Local-energy lower bounds in the M = 0⁻ sector of charges −1, −1, +2 with masses 3, 1, 3 in a plane

Particles 1, 2 and 3 have charges −1, −1, +2 and masses 3, 1, 3, and move in a continuous plane, with 1/r potentials. With ħ = 1,
H = p₁²/6 + p₂²/2 + p₃²/6 − 2/r₁ − 2/r₂ + 1/r₁₂,
where r₁ and r₂ are measured from particle 3 and p₃ = −p₁ − p₂.
The M = 0⁻ sector has angular momentum 0 and odd parity under reflection. It has no s orbitals, so its continuum starts at E∞ = −4/3, the 2p energy of the pair (1, 3), whose reduced mass is 1.5. Bound the bottom E₁ of its spectrum from below without knowing any higher level, with gaps relative to the binding energy B = E∞ − E₁.

Bounds and the final range are rounded outwards (lower ends down, upper ends up). Gaps come from the printed numbers.

Barta's inequality. Every function of the sector is A times a function of r₁, r₂, r₁₂, with A = x₁y₂ − y₁x₂. Take φ = N exp(−S) with N = A, which needn't be normalizable. Writing ψ = φf gives ⟨H⟩ = ∫ |φ|² Σᵢ|∇ᵢf|²/(2mᵢ) + ⟨Hφ/φ⟩, so E₁ is at least the infimum of the local energy Hφ/φ = V + Σᵢ(ΔᵢS − |∇ᵢS|² + 2∇ᵢS·∇ᵢN/N)/(2mᵢ), as the kinetic energy annihilates N. The poles of the potential V cancel if S's slope in each distance is exactly that pair's reduced mass times its attraction, divided by ½ (in a plane) plus the order of N's zero where that pair meets, here 1.5 × 2/1.5, 0.75 × 2/1.5 and −0.75 × 1/1.5. That gives S₀ = 2r₁ + r₂ − 0.5r₁₂ and, with θᵢ the angle at particle i,
Hφ/φ = −13/6 + (1/3) cos θ₁ + 0.5 cos θ₂ − (2/3) cos θ₃.
This is least on a straight line, since a stationary triangle would need all three cosines' coefficients to share a strict sign. With particle 1, 2 or 3 in the middle it is −8/3, −3 or −2/3, so E₁ ≥ −3. Dropping the repulsion and p₃² gives −32/9, which is worse. From above, 140 Hylleraas terms give E₁ ≤ −1.54040, which sets the scale B ≈ 0.2071.

Cubic corrections. Take S = S₀ + P/(ℓ² + r₁² + r₂²) with ℓ = 2, where the cubic P leaves those slopes unchanged wherever two particles meet. Hφ/φ is concave in P, so the best P solves a convex problem. Its terms were dropped one at a time, always the one least missed on a sample of triangles. The table admits them in the reverse order, and gives the best bound so far:
term added | E₁ ≥ | gap/B
r₁₂² | −3 | 7.0
r₁³ | −3 | 7.0
r₂³ | −2.55 | 4.9
r₂(r₁² − r₁₂²) | −2.213 | 3.2
r₁(r₂² − r₁₂²) | −2.126 | 2.8
r₁₂³ | −2.112 | 2.8
[r₁r₂(r₁ + r₂ − r₁₂) + r₁₂(r₁² + r₂²)/2] | −1.882 | 1.6
r₁² | −1.875 | 1.6
r₂² | −1.821 | 1.4
r₁₂(r₁² − r₂²) | −1.82 | 1.4
With all the terms, ℓ = 0.7 gives −1.914, ℓ = 5 gives −1.88 and ℓ = 10 gives −2.166.

Certificates. Clearing denominators turns Hφ/φ − E into a polynomial of degree 11, and its Bernstein coefficients are checked to be nonnegative on boxes of size and shape that cover all triangles, however large. With P's coefficients rounded, which can cost a little,
P = 0.92r₁₂² − 0.63r₁³ − 0.73r₂³ proves E₁ ≥ −2.55;
P = 0.91r₁₂² − 0.34r₁³ − 0.33r₂³ − 0.12r₁(r₂² − r₁₂²) − 0.18r₂(r₁² − r₁₂²) proves E₁ ≥ −2.144;
P = 1.05r₁² + 0.745r₂² + 0.663r₁₂² − 0.928r₁³ − 0.698r₂³ − 0.319r₁₂³ − 0.454r₁(r₂² − r₁₂²) − 0.616r₂(r₁² − r₁₂²) + 0.56[r₁r₂(r₁ + r₂ − r₁₂) + r₁₂(r₁² + r₂²)/2] proves E₁ ≥ −1.821. On a few triangles, the local energy of S₀ compares as follows with that for the last P, whose three parts use the unrounded slopes:
r₁, r₂, r₁₂ | Hφ/φ for S₀ | S's three slopes | V | terms linear in S | quadratic term | Hφ/φ
0.7, 1.4, 0.7 | −2.67 | 2.00, 0.755, −0.151 | −2.86 | 3.44 | −2.22 | −1.64
0.7, 1.4, 2.1 | −0.67 | 2.04, 0.906, 0.0672 | −3.81 | 3.97 | −1.42 | −1.26
0.7, 3.5, 4.2 | −0.67 | 2.05, 0.323, 0.197 | −3.19 | 3.09 | −1.47 | −1.57
1.4, 0.7, 0.7 | −3.00 | 1.65, 1.01, −0.176 | −2.86 | 3.50 | −2.23 | −1.59
1.4, 7, 7 | −1.71 | 2.01, 0.168, 0.236 | −1.57143 | 1.50904 | −1.46325 | −1.52564
2.8, 3.5, 0.7 | −2.67 | 1.62, 0.592, −0.276 | 0.143 | 0.180 | −1.468 | −1.145
3.5, 1.4, 2.8 | −2.45 | 1.03, 1.05, 0.114 | −1.643 | 1.807 | −1.331 | −1.167
4.2, 5.6, 7 | −1.57 | 1.42, 0.474, 0.216 | −0.69 | 0.42 | −1.00 | −1.27

What holds the cubic bound down at ℓ = 2. The dual optimum (uncertified) is a distribution over the triangles where Hφ/φ is least. Each row merges nearby triangles and shows the heaviest:
weight | r₁, r₂, r₁₂
61% | 1.15, 2.04, 2.61
15% | infinitely large, as 1.00 : 1.00 : ≈ 0 (flat)
11% | 0.01, 1.66, 1.65 (flat)
8% | 0.794, 0.794, ≈ 0 (flat)
3% | 1.44, ≈ 0, 1.44 (flat)
2% | infinitely large, as 1.00 : ≈ 0 : 1.00 (flat)
< 1% | all others

Higher degrees. Take S = S₀ + P/(ℓ² + r₁² + r₂²)ⁿ, with P of degree 2n + 1 and ℓ from a coarse scan:
n | coefficients | ℓ | E₁ ≥ | gap/B | seconds
1 | 10 | 2 | −1.82 | 1.4 | 2
2 | 40 | 2 | −1.5663 | 0.13 | 10
3 | 98 | 1 | −1.54446 | 0.020 | 60
So −1.54446 ≤ E₁ ≤ −1.54040. The binding energy lies between 0.20706 and 0.21113.